Hydrogen in a hard sphere with a square-planar field

In atomic units and without spin, H = ½p² − 1/r + 20(x⁴ − 6x²y² + y⁴) in the continuum ball r < 1, with ψ = 0 at its wall. Enclose E, the lowest level with L_z ≡ 1 mod 4 and odd parity in z. Levels are counted within that sector.

Bounds are rounded outwards (lower ones and floors down, upper ones up). Gaps come from the printed numbers.

Split off U = 20(x⁴ − 6x²y² + y⁴), which is at least −20 in the ball. The rest separates, and local energies bound its first levels:
level | orbital (m) | at least | with U = −20
1 | 3d (1) | 14.96 | −5.04
2 | 5g (−3) | 32.03 | 12.03
3 | 5g (1) | 32.03 | 12.03
4 | 4d (1) | 39.31 | 19.31
5 | 7i (−3) | 53.91 | 33.91

Try f = r²(1 − r)Y(2, 1), where Y(ℓ, m) are normalized spherical harmonics with Condon–Shortley signs.
  (x⁴ − 6x²y² + y⁴)Y(2, 1) = r⁴[−(8√42/231)Y(4, −3) + (4√30030/3003)Y(6, 5) + (4√182/1001)Y(6, −3)], and ⟨r⁴⟩ = 42/143.
With ⟨½p²⟩ = 18 and ⟨1/r⟩ = 3/2, E ≤ 18 − 1.5 ≤ 16.50, and the variance is 138.6. Temple's bound E ≥ ⟨H⟩ − variance/(ρ − ⟨H⟩) needs a floor ρ under level 2 but above ⟨H⟩, and 12.03 is too low.

To raise it, replace U by sU − 20(1 − s), so that every level rises with s. A floor ρ for one level then stays valid at larger s. There, each negative root of (H − ρ)v = μ(H − ρ)²v in a basis gives a floor ρ + 1/μ for one of the levels below (Lehmann). With 168 polynomials, and each s chosen beforehand from their Ritz values:
s | floor used | new floors, from level 1 | seconds, given the matrices
0.7 | 33.91 for level 5 | 8.90, 25.14, 26.74, 33.30 | 0.01
1 | 33.30 for level 4 | 14.84, 30.71, 33.00 | 0.01
With ρ = 30.71 as the floor for level 2, the single function f gives about 16.500 − 138.6/14.21, so E ≥ 6.7. Four orthogonal functions, each normalized, do better:
function | row of H | row of H² | coefficient
r²(1 − r)Y(2, 1) | 16.500, 6.876, −1.529, 1.623 | 410.865, 809.743, −103.216, 153.678 | 100
r²(1 − r)(r − 7/10)Y(2, 1) | 6.876, 46.357, −1.245, 1.566 | 809.743, 3841.414, −160.472, 253.149 | −23
r⁴(1 − r)Y(4, −3) | −1.529, −1.245, 37.700, 0 | −103.216, −160.472, 2305.585, −10.333 | 1
r⁶(1 − r)Y(6, 5) | 1.623, 1.566, 0, 66.786 | 153.678, 253.149, −10.333, 7561.921 | −1
That mixture has ⟨H⟩ ≈ 157496.645/10531 ≈ 14.956, ⟨H²⟩ ≈ 2393476.144/10531 ≈ 227.279 and variance 3.60, so 14.72 ≤ E ≤ 14.96.

Lehmann's lower bound is Temple's for the best mixture. Here it and Ritz's upper bound use polynomials in r, x, y and z that vanish at the wall, and Δ ≈ 15.9 is the distance to level 2.
degree | functions | Lehmann from 30.71 | Ritz | gap/Δ | seconds, given the matrices
3 | 1 | 6.7 | 16.6 | 0.62 | 0.004
4 | 2 | 14.70 | 15.00 | 0.019 | 0.004
5 | 5 | 14.71 | 14.91 | 0.013 | 0.005
6 | 8 | 14.793 | 14.889 | 0.0060 | 0.004
7 | 14 | 14.814 | 14.856 | 0.0026 | 0.004
9 | 30 | 14.84348 | 14.84436 | 5.5e-5 | 0.005
11 | 55 | 14.84386 | 14.84417 | 1.9e-5 | 0.007
13 | 91 | 14.8441319 | 14.8441366 | 3.0e-7 | 0.01
The first floor, 12.03, is below E itself.

The best function has ⟨x⁴ − 6x²y² + y⁴⟩ ≈ −0.0125 (f has 0), and its largest weights are 0.99426 on Y(2, 1), 0.00456 on Y(4, −3), 0.00104 on Y(6, 5), 7.0e-5 on Y(4, 1) and 6.2e-5 on Y(6, −3) (uncertified).

Scaling the applied field:
factor | steps in s | level 2's floor before | after | lower | upper
0.1 | 1 | 30.03 | 31.91 | 14.9662 | 14.9663
0.3 | 1 | 26.03 | 31.67 | 14.9565 | 14.9566
0.7 | 1 | 18.03 | 31.14 | 14.9075 | 14.9076
1 | 2 | 12.03 | 30.71 | 14.8441 | 14.8442
1.3 | 3 | 6.03 | 30.25 | 14.7567 | 14.7568